A local energy with a node for a Coulomb-plus-quadratic potential in two dimensions

(a) A particle in two dimensions has H = −∇² + V with V = r² + 1/r (ħ²/2m = 1). E₀ < E₁ < … are its levels with angular momentum ℓ = 1. Bound the excited level E₁.
(b) As in (a), with V = r² + 6/r.

Bounds are rounded outwards (lower ones down, upper ones up). Gaps and percentages come from the rounded numbers as printed.

(a) Writing ψ = re^(iθ)f(r) makes f a radial function in 4 dimensions, with ∇²f = f″ + 3f′/r and weight r³.

Let ξ = P exp(−∫W dr) have one node. States that vanish at ξ's node form a subspace of codimension one, on which Barta's argument works on each side, so E₁ ≥ inf U with U = Hξ/ξ = V + div W − W² + (2WP′ − ∇²P)/P and div W = W′ + 3W/r. W is chosen to cancel the pole, and primes mean d/dr.

Take P = r − 4/3 and W = 27r/32. Then
  2WP′ − ∇²P = 27r/16 − 3/r = (27/16 + 9/(4r))(r − 4/3)
  V + div W − W² = 295r²/1024 + 27/8 + 1/r
  U = 295r²/1024 + 81/16 + 13/(4r)
  r(U − 31/4) = 295r³/1024 − 43r/16 + 13/4 = (r − 2)²(295r/1024 + 39/256) + (r − 13/8)² + 5r/256 ≥ 0
so E₁ ≥ 31/4 = 7.75.

Take P = r − 3/2 and W = r − 1/2. Then
  2WP′ − ∇²P = 2r − 1 − 3/r = (2 + 2/r)(r − 3/2)
  V + div W − W² = r + 15/4 − 1/(2r)
  U = r + 23/4 + 3/(2r)
  r(U − 49/6) = r² − 29r/12 + 3/2 = (r − 29/24)² + 23/576 ≥ 0
so E₁ ≥ 49/6 > 8.16.

Upper bound. The eigenvalues of H on any two-dimensional subspace, its Ritz values, lie above E₀ and E₁ in turn. Take φ = r^(5/2) e^(−3r) and the orthogonal χ = (r − 3/2)φ. Matrix elements are taken as (g, Hh) = ∫(g′h′ + Vgh). Averaging over the normalized φ², ⟨rⁿ⁺¹⟩/⟨rⁿ⟩ = (n + 9)/6, so ⟨1/r²⟩ = 9/14, ⟨1/r⟩ = 3/4, ⟨r⟩ = 3/2, ⟨r²⟩ = 5/2, ⟨r³⟩ = 55/12 and ⟨r⁴⟩ = 55/6. Then
  (φ, Hφ) = ⟨r² + 9 − 14/r + 25/(4r²)⟩ = 5/2 + 9 − 21/2 + 225/56 = 281/56
  (φ, Hχ) = ⟨r³ − 3r²/2 + 9r − 61/2 + 119/(4r) − 75/(8r²)⟩ = 55/12 − 15/4 + 27/2 − 61/2 + 357/16 − 675/112 = 5/42
  (χ, Hχ) = ⟨r⁴ − 3r³ + 45r²/4 − 47r + 167/2 − 231/(4r) + 225/(16r²)⟩ = 55/6 − 55/4 + 225/8 − 141/2 + 167/2 − 693/16 + 2025/224 = 1525/672
  ‖χ‖² = ⟨r² − 3r + 9/4⟩ = 5/2 − 9/2 + 9/4 = 1/4
The Ritz values solve (E − 281/56)(E − 1525/168) = 25/441, so E₀ ≤ 148/21 − √((341/168)² + 25/441) < 5.01 and E₁ ≤ 148/21 + √((341/168)² + 25/441) < 9.10.

So 8.16 ≤ E₁ ≤ 9.10, a gap of 24% of the spacing E₁ − E₀ (3.90). Numerically (uncertified) E₁ ≈ 8.759. On the same scale the lower bounds 7.75 and 8.16 miss it by 26% and 15%, and the upper by 8.7%.

(b) Take P = r − 3/2 and W = 2r/3. Then
  2WP′ − ∇²P = 4r/3 − 3/r = (4/3 + 2/r)(r − 3/2)
  V + div W − W² = 5r²/9 + 8/3 + 6/r
  U = 5r²/9 + 4 + 8/r
  r(U − 51/5) = 5r³/9 − 31r/5 + 8 = (5/9)r(r − 9/5)² + 2(r − 2)² ≥ 0
so E₁ ≥ 51/5 = 10.2.

Take P = r − 7/4 and W = r − 25/28. Then
  2WP′ − ∇²P = 2r − 25/14 − 3/r = (2 + 12/(7r))(r − 7/4)
  V + div W − W² = 25r/14 + 2511/784 + 93/(28r)
  U = 25r/14 + 4079/784 + 141/(28r)
  r(U − 89/8) = 25r²/14 − 4643r/784 + 141/28 = (25/14)(r − 5/3)² + 71r/2352 + 19/252 ≥ 0
so E₁ ≥ 89/8 > 11.12.

Upper bound. Take φ = r^(9/2) e^(−7r/2) and the orthogonal χ = (r − 13/7)φ. Averaging over the normalized φ², ⟨rⁿ⁺¹⟩/⟨rⁿ⟩ = (n + 13)/7, so ⟨1/r²⟩ = 49/132, ⟨1/r⟩ = 7/12, ⟨r⟩ = 13/7, ⟨r²⟩ = 26/7, ⟨r³⟩ = 390/49 and ⟨r⁴⟩ = 6240/343. Then
  (φ, Hφ) = ⟨r² + 49/4 − 51/(2r) + 81/(4r²)⟩ = 26/7 + 49/4 − 119/8 + 1323/176 = 10603/1232
  (φ, Hχ) = ⟨r³ − 13r²/7 + 49r/4 − 207/4 + 2019/(28r) − 1053/(28r²)⟩ = 390/49 − 338/49 + 91/4 − 207/4 + 673/16 − 2457/176 = 705/4312
  (χ, Hχ) = ⟨r⁴ − 26r³/7 + 3077r²/196 − 78r + 2523/14 − 8814/(49r) + 13689/(196r²)⟩ = 6240/343 − 10140/343 + 40001/686 − 1014/7 + 2523/14 − 1469/14 + 4563/176 = 198909/60368
  ‖χ‖² = ⟨r² − 26r/7 + 169/49⟩ = 26/7 − 338/49 + 169/49 = 13/49
The Ritz values solve (E − 10603/1232)(E − 198909/16016) = 497025/4932928, so E₀ ≤ 84187/8008 − √((30535/16016)² + 497025/4932928) < 8.59 and E₁ ≤ 84187/8008 + √((30535/16016)² + 497025/4932928) < 12.45.

So 11.12 ≤ E₁ ≤ 12.45, a gap of 36% of the spacing E₁ − E₀ (3.68). Numerically (uncertified) E₁ ≈ 12.137. On the same scale the lower bounds 10.20 and 11.12 miss it by 53% and 28%, and the upper by 8.5%.